Rydberg blockade on a 19-site patch of the kagome lattice, at detuning Δ = 1

19 atoms sit on a triangular grid of spacing 1 (dots are empty):
 .   .   .   .   1   .
   .   2   3   4   5
 .   .   .   6   .   7
   8   9  10  11  12
13   .  14   .   .   .
  15  16  17  18   .
 .  19   .   .   .   .
A radius of 1.3 blockades 26 pairs. No such pair may be doubly excited. In units of half the Rabi frequency, H = −Σ σˣᵢ − Δk on the allowed configurations, where k counts excited atoms and Δ = 1. Bound the lowest energy E₀.

Bounds, including those on Hψ/ψ, ⟨k⟩ and the cliques' levels, are rounded outwards (lower ones down, upper ones up). Widths come from the printed bounds.

Keeping the blockade only inside the cliques {1,4,5}, {2,3}, {6,11}, {7,12}, {8,13}, {9,10,14}, {15,16,19}, {17,18} enlarges the space, which can only lower the energy. Each clique is then a superatom whose drive grows as √size, with lowest level −(1 + √(1 + 4×3))/2 > −2.303 and −(1 + √(1 + 4×2))/2 = −2, so E₀ ≥ −3×2.303 − 5×2 = −16.909.

Off-diagonal elements are ≤ 0, so E₀ ≥ min Hψ/ψ for any ψ > 0 (Barta). The N(k) configurations with k excitations leave at most F(k) atoms free to be excited. Take ψ = 0.86ᵏ. Then Hψ/ψ (last column) is lowest for an excited set that leaves the most free:
k | N | such a set | its free atoms | F | −k/0.86 − k − 0.86F ≥
0 | 1 | {} | {1…19} | 19 | −16.34
1 | 19 | {2} | {1,4…19} | 17 | −16.79
2 | 145 | {2,18} | {1,4…16,19} | 15 | −17.23
3 | 575 | {1,2,7} | {6,8,9,10,11,13…19} | 12 | −16.81
4 | 1281 | {1,2,7,18} | {6,8,9,10,11,13,14,15,16,19} | 10 | −17.26
5 | 1616 | {1,2,6,7,18} | {8,9,13,14,15,16,19} | 7 | −16.84
6 | 1100 | {1,2,7,13,18,19} | {6,9,10,11,14} | 5 | −17.28
7 | 352 | {1,2,6,7,8,14,18} | {15,19} | 2 | −16.86
8 | 36 | {1,2,6,7,8,14,15,18} | {} | 0 | −17.31
So this ψ gives E₀ ≥ −17.31. From above, ψ = 0.95ᵏ weights the rows by N×0.9025ᵏ ≈ 1, 17.1, 118, 423, 850, 968, 594, 172, 15.8. The unrounded weights give ⟨k⟩ ≥ 4.639, so E₀ ≤ −(1 + 2/0.95)⟨k⟩ ≤ −14.40.

Now let ψ be any function of k. Barta gives E₀ ≥ −17.05 if every ratio r(k) = ψ(k+1)/ψ(k) has F(k)r(k) ≤ 17.05 − k − k/r(k−1). Rounding each down:
  r(0) = 17.05/19 → 0.8973
  r(1) = (17.05 − 1 − 1/0.8973)/17 → 0.8785
  r(2) = (17.05 − 2 − 2/0.8785)/15 → 0.8515
  r(3) = (17.05 − 3 − 3/0.8515)/12 → 0.8772
  r(4) = (17.05 − 4 − 4/0.8772)/10 → 0.849
  r(5) = (17.05 − 5 − 5/0.849)/7 → 0.8801
  r(6) = (17.05 − 6 − 6/0.8801)/5 → 0.8465
  r(7) = (17.05 − 7 − 7/0.8465)/2 → 0.8903
and finally 17.05 − 8 − 8/0.8903 ≈ 0.064 ≥ 0. This is a tridiagonal eigenproblem with squared off-diagonals (k+1)F(k) = 19, 34, 45, 48, 50, 42, 35, 16. Rayleigh's upper bound replaces F(k) by its mean (k+1)N(k+1)/N(k), giving 19, 2²×145/19 ≈ 30.5, 3²×575/145 ≈ 35.7, 4²×1281/575 ≈ 35.6, 5²×1616/1281 ≈ 31.5, 6²×1100/1616 ≈ 24.5, 7²×352/1100 ≈ 15.7, 8²×36/352 ≈ 6.55.

Or each excited atom brings its own factor:
atoms | neighbours | factor | true occupation ≈
2, 18 | 2: {3} | 1.1 | 0.58
1, 19 | 1: {4,5} | 0.85 | 0.47
7, 13 | 7: {5,12} | 1.02 | 0.43
8, 12 | 8: {9,13} | 0.93 | 0.20
3, 17 | 3: {2,4,6} | 0.84 | 0.09
5, 15 | 5: {1,4,7} | 0.85 | 0.08
9, 11 | 9: {8,10,14} | 1.02 | 0.28
4, 16 | 4: {1,3,5,6} | 0.68 | 0.09
6, 14 | 6: {3,4,10,11} | 0.86 | 0.26
10 | 10: {6,9,11,14} | 0.36 | 0.05
Of the 5125 configurations, none is worse than the first of these three:
  {2,4,8,10,12,16,18} excited, none free: −7 − 2/1.1 − 2/0.68 − 2/0.93 − 1/0.36 ≥ −16.688
  {2,4,7,9,11,13,16,18} excited, none free: −8 − 2/1.1 − 2/0.68 − 4/1.02 ≥ −16.681
  {2,4,8,10,12,15,17} excited, none free: −7 − 1/1.1 − 1/0.68 − 2/0.93 − 1/0.36 − 1/0.85 − 1/0.84 ≥ −16.675
So E₀ ≥ −16.688, against −17.31 with one factor.

Barta's and Rayleigh's bounds, each optimized separately, with parameters counted after symmetry and widths relative to the 6.9515 that driving provably gains below −8:
  ψ(k), from the two tridiagonal eigenvalues (8 parameters): [−17.0483, −14.4385], 38%
  a factor per excited atom (10 parameters): [−16.6594, −14.8547], 26%
  × a function of k (17 parameters, 0.1 s): [−16.2992, −14.8632], 21%
  × a factor per free atom (25 parameters, 0.5 s): [−15.2375, −14.9425], 4.2%
  × pair factors at distance 2 in the blockade graph (36 parameters, 0.9 s): [−15.2075, −14.9436], 3.8%
  eigenvector (all 5125 configurations): [−14.9516, −14.9515]

Elsewhere ψ(k) gives [−4.26, −3.99] at Δ = −4, [−12.49, −10.54] at Δ = 0, [−22.68, −19.80] at Δ = 2 and [−160.81, −160.32] at Δ = 20. For large Δ the ends approach −8Δ − 16/Δ and −8Δ − 6.55/Δ.